Bounding H² instead of H: four Pauli strings on two qubits

Each site has a spin ½ with Pauli matrices X, Y, Z, and a string is a product of these. Enclose the lowest eigenvalue E₀ of
  (a) H = −4X₁X₂ − 3Z₁X₂ − 3Y₁X₂ − 4X₁Y₂
  (b) H = −2X₁X₂ − Z₁X₂ + 3Y₁X₂ − X₁Y₂
  (c) H = −2X₁X₂ − 4Z₁X₂ + 4Y₁X₂ + 3X₁Y₂
  (d) H = X₁X₂ + 2Z₁X₂ − 4Y₁X₂ + X₁Y₂

Bounds are rounded outwards (lower ones down, upper ones up). Percentages come from the rounded numbers as printed.

(a) A sum Σ aP of mutually anticommuting strings squares to Σ a², so it is at least −√(Σ a²). Splitting the terms into such groups,
  −4X₁X₂ − 3Z₁X₂ − 3Y₁X₂ ≥ −√(16 + 9 + 9) = −√34
  −4X₁Y₂ ≥ −4
and E₀ ≥ −4 − √34 ≥ −9.8310.

In H², only commuting pairs leave cross terms:
  2(−3Z₁X₂)(−4X₁Y₂) = −24Y₁Z₂
  2(−3Y₁X₂)(−4X₁Y₂) = 24Z₁Z₂
So H² = 50 − 24Y₁Z₂ + 24Z₁Z₂.

Grouping again,
  24Z₁Z₂ − 24Y₁Z₂ ≤ √(576 + 576) = 24√2
Thus H² ≤ 50 + 24√2 and E₀ ≥ −9.162.

For an upper bound, take the state (unnormalized, with Z = 1 on ↑):
  7|↑↑⟩ + (3 − i)|↑↓⟩ − 3i|↓↑⟩ + (3 + 6i)|↓↓⟩ on sites 1 and 2, with ⟨X₁X₂⟩ = 48/113, ⟨X₁Y₂⟩ = 102/113, ⟨Y₁X₂⟩ = 66/113, ⟨Z₁X₂⟩ = 78/113
This gives ⟨H⟩ = −4·(48/113) − 3·(78/113) − 3·(66/113) − 4·(102/113) = −1032/113 ≤ −9.1327.

Hence −9.162 ≤ E₀ ≤ −9.1327, a gap of 0.32% of the trial energy's depth below the spectrum's mean (at 0). Numerically (uncertified) E₀ ≈ −9.1619, so the upper bound has over 99% of the slack.

(b) Grouping the terms,
  −2X₁X₂ − Z₁X₂ + 3Y₁X₂ ≥ −√(4 + 1 + 9) = −√14
  −X₁Y₂ ≥ −1
and E₀ ≥ −1 − √14 ≥ −4.7417.

The cross terms are
  2(−Z₁X₂)(−X₁Y₂) = −2Y₁Z₂
  2(3Y₁X₂)(−X₁Y₂) = −6Z₁Z₂
So H² = 15 − 2Y₁Z₂ − 6Z₁Z₂.

Grouping again,
  −6Z₁Z₂ − 2Y₁Z₂ ≤ √(36 + 4) = 2√10
Thus H² ≤ 15 + 2√10 and E₀ ≥ −4.6179.

For an upper bound, take the state:
  |↑↑⟩ + 7|↑↓⟩ + (3 − 6i)|↓↑⟩ + i|↓↓⟩ on sites 1 and 2, with ⟨X₁X₂⟩ = 7/16, ⟨X₁Y₂⟩ = 43/48, ⟨Y₁X₂⟩ = −41/48, ⟨Z₁X₂⟩ = 13/48
This gives ⟨H⟩ = −2·(7/16) − 13/48 + 3·(−41/48) − 43/48 = −221/48 ≤ −4.6041.

Hence −4.6179 ≤ E₀ ≤ −4.6041, a gap of 0.30% of the trial energy's depth below the spectrum's mean (at 0). Numerically E₀ ≈ −4.61785, so the upper bound has over 99% of the slack.

(c) Grouping the terms,
  −2X₁X₂ − 4Z₁X₂ + 4Y₁X₂ ≥ −√(4 + 16 + 16) = −6
  3X₁Y₂ ≥ −3
and E₀ ≥ −9.

The cross terms are
  2(−4Z₁X₂)(3X₁Y₂) = 24Y₁Z₂
  2(4Y₁X₂)(3X₁Y₂) = 24Z₁Z₂
So H² = 45 + 24Y₁Z₂ + 24Z₁Z₂.

Grouping again,
  24Z₁Z₂ + 24Y₁Z₂ ≤ √(576 + 576) = 24√2
Thus H² ≤ 45 + 24√2 and E₀ ≥ −8.8849.

For an upper bound, take the state:
  7|↑↑⟩ + (3 + i)|↑↓⟩ + 3i|↓↑⟩ + (2 − 7i)|↓↓⟩ on sites 1 and 2, with ⟨X₁X₂⟩ = 34/121, ⟨X₁Y₂⟩ = −116/121, ⟨Y₁X₂⟩ = −80/121, ⟨Z₁X₂⟩ = 84/121
This gives ⟨H⟩ = −2·(34/121) − 4·(84/121) + 4·(−80/121) + 3·(−116/121) = −1072/121 ≤ −8.8595.

Hence −8.8849 ≤ E₀ ≤ −8.8595, a gap of 0.29% of the trial energy's depth below the spectrum's mean (at 0). Numerically E₀ ≈ −8.88488, so the upper bound has over 99% of the slack.

(d) Grouping the terms,
  X₁X₂ + 2Z₁X₂ − 4Y₁X₂ ≥ −√(1 + 4 + 16) = −√21
  X₁Y₂ ≥ −1
and E₀ ≥ −1 − √21 ≥ −5.5826.

The cross terms are
  2(2Z₁X₂)(X₁Y₂) = −4Y₁Z₂
  2(−4Y₁X₂)(X₁Y₂) = −8Z₁Z₂
So H² = 22 − 4Y₁Z₂ − 8Z₁Z₂.

Grouping again,
  −8Z₁Z₂ − 4Y₁Z₂ ≤ √(64 + 16) = 4√5
Thus H² ≤ 22 + 4√5 and E₀ ≥ −5.5628.

For an upper bound, take the state:
  |↑↑⟩ − 5|↑↓⟩ + (1 − 5i)|↓↑⟩ − i|↓↓⟩ on sites 1 and 2, with ⟨X₁X₂⟩ = −10/53, ⟨X₁Y₂⟩ = −52/53, ⟨Y₁X₂⟩ = 48/53, ⟨Z₁X₂⟩ = −20/53
This gives ⟨H⟩ = −10/53 + 2·(−20/53) − 4·(48/53) − 52/53 = −294/53 ≤ −5.5471.

Hence −5.5628 ≤ E₀ ≤ −5.5471, a gap of 0.28% of the trial energy's depth below the spectrum's mean (at 0). Numerically E₀ ≈ −5.56276, so the upper bound has over 99% of the slack.